Low levels of a sum of two powers, bounded by tangent power laws

In the continuum in three dimensions, H = −∇² + V(r) (ħ = 1, mass ½), with V(r) = r^(3/2) − 0.2/r. A level (n,ℓ) has n radial nodes and angular momentum ℓ. Bound (0,0), (0,1), (1,1), (0,3), (2,0), (1,2), (0,4), (2,1) and (1,3), with errors relative to each level's kinetic energy.

Bounds are rounded outwards (lower ones down, upper ones up). Errors and gaps come from the printed numbers.

Here V′ = 0.2/r² + 1.5√r is positive, and V″ = 0.75/√r − 0.4/r³. If V is a convex function of h(r), each tangent c + a h lies below V and bounds every level from below, by min–max. Concavity gives upper bounds. Any contact radius t is valid. The tables round the best t, and give the tangent's a and c, the level in the potential a h, and the bound that results. Errors are measured from the middle of the node count's intervals, in the last table.

For h = −1/r, rV″ + 2V′ = 3.75√r is positive, so V is convex in h. Then a = 0.2 + 1.5t^(5/2) and c = 2.5t^(3/2). The Coulomb levels give E ≥ c − 0.25a²/N², with N = n + ℓ + 1. This is best where t³V′ = 0.2t + 1.5t^(7/2) equals 2N².
level | N | t | a | c | level of a h | lower | error
(0,0) | 1 | 1.05 | 1.8946 | 2.690 | −0.897 | 1.79 | 58%
(0,1) | 2 | 1.59 | 4.982 | 5.012 | −1.551 | 3.46 | 36%
(1,1) | 3 | 2 | 8.685 | 7.071 | −2.095 | 4.97 | 62%
(0,3) | 4 | 2.4 | 13.585 | 9.295 | −2.884 | 6.41 | 20%
(2,0) | 3 | 2 | 8.685 | 7.071 | −2.095 | 4.97 | 88%
(1,2) | 4 | 2.4 | 13.585 | 9.295 | −2.884 | 6.41 | 50%
(0,4) | 5 | 2.7 | 18.17 | 11.091 | −3.301 | 7.79 | 16%
(2,1) | 4 | 2.4 | 13.585 | 9.295 | −2.884 | 6.41 | 73%
(1,3) | 5 | 2.7 | 18.17 | 11.091 | −3.301 | 7.79 | 42%

For h = r², rV″ − V′ = −0.6/r² − 0.75√r is negative, so V is concave in h. Then a = 0.1/t³ + 0.75/√t and c = 0.25t^(3/2) − 0.3/t. The oscillator gives E ≤ c + M√a, with M = 4n + 2ℓ + 3. This is best where t³V′ = 0.2t + 1.5t^(7/2) equals 0.5M².
level | M | t | a | c | level of a h | upper | error
(0,0) | 3 | 1.34 | 0.6895 | 0.164 | 2.491 | 2.66 | 13%
(0,1) | 5 | 1.82 | 0.5725 | 0.449 | 3.783 | 4.24 | 6.4%
(1,1) | 9 | 2.6 | 0.4708 | 0.933 | 6.175 | 7.11 | 8.4%
(0,3) | 9 | 2.6 | 0.47082 | 0.9327 | 6.1755 | 7.109 | 3.1%
(2,0) | 11 | 2.9 | 0.4445 | 1.131 | 7.334 | 8.47 | 11%
(1,2) | 11 | 2.9 | 0.4445 | 1.131 | 7.334 | 8.47 | 7.0%
(0,4) | 11 | 2.9 | 0.444515 | 1.1312 | 7.3339 | 8.466 | 2.5%
(2,1) | 13 | 3.2 | 0.4223 | 1.337 | 8.448 | 9.79 | 9.0%
(1,3) | 13 | 3.2 | 0.4223 | 1.337 | 8.448 | 9.79 | 5.9%

For h = r^(3/2), rV″ − V′/2 = −0.5/r² is negative, so V is concave in h. Then a = 2/(15t^(5/2)) + 1 and c = −1/(3t). By scaling, E ≤ c + ε a^(4/7), where ε is a node-count bound for −∇² + r^(3/2).
level | ε | t | a | c | level of a h | upper | error
(0,0) | 2.7081 | 1.31 | 1.0679 | −0.2545 | 2.8117 | 2.558 | 4.5%
(0,1) | 4.2509 | 1.79 | 1.031103 | −0.1862 | 4.3260 | 4.140 | 1.0%
(1,1) | 6.9661 | 2.5 | 1.0135 | −0.1333 | 7.0197 | 6.887 | 1.1%
(0,3) | 7.1001 | 2.5 | 1.013492 | −0.13333 | 7.15468 | 7.0214 | 0.22%
(2,0) | 8.2269 | 2.8 | 1.01016 | −0.1190 | 8.2746 | 8.156 | 1.7%
(1,2) | 8.3108 | 2.8 | 1.010164 | −0.1190 | 8.3590 | 8.240 | 0.56%
(0,4) | 8.4507 | 2.8 | 1.0101635 | −0.11905 | 8.49967 | 8.3807 | 0.13%
(2,1) | 9.521 | 3.1 | 1.00788 | −0.1075 | 9.5638 | 9.457 | 0.86%
(1,3) | 9.6237 | 3.1 | 1.00788 | −0.1075 | 9.6670 | 9.560 | 0.35%

A validated node count gives the true levels. They are shown with the gap between the best bounds above, the uncertified kinetic energy and mean radius, and the local power 1 + rV″/V′ there:
level | E between | envelope gap | ⟨T⟩ | ⟨r⟩ | power
(0,0) | 2.5036 and 2.5037 | 63% | 1.22 | 1.25 | 1.32
(0,1) | 4.1205 and 4.1206 | 37% | 1.86 | 1.74 | 1.42
(1,1) | 6.8549 and 6.8550 | 63% | 3.02 | 2.39 | 1.46
(0,3) | 7.01463 and 7.01464 | 20% | 3.07 | 2.50 | 1.47
(2,0) | 8.0937 and 8.0938 | 89% | 3.56 | 2.64 | 1.47
(1,2) | 8.2200 and 8.2201 | 51% | 3.59 | 2.71 | 1.47
(0,4) | 8.37585 and 8.37586 | 16% | 3.64 | 2.81 | 1.48
(2,1) | 9.4215 and 9.4216 | 74% | 4.11 | 2.93 | 1.48
(1,3) | 9.5454 and 9.5455 | 43% | 4.15 | 3.01 | 1.48

Of the eight steps between these levels in order of energy, the envelopes prove (0,0) < (0,1) and (0,1) < (1,1). Convexity in −1/r itself (Baumgartner–Grosse–Martin) puts (2,0) above (1,1), (1,2) above (0,3), (2,1) above (1,2) and (1,3) above (0,4), in fact by 1.2, 1.2, 1.2 and 1.2. Concavity in r² puts (1,1) below (0,3), (2,0) below (1,2), (1,2) below (0,4) and (2,1) below (1,3), in fact by 0.16, 0.13, 0.16 and 0.12.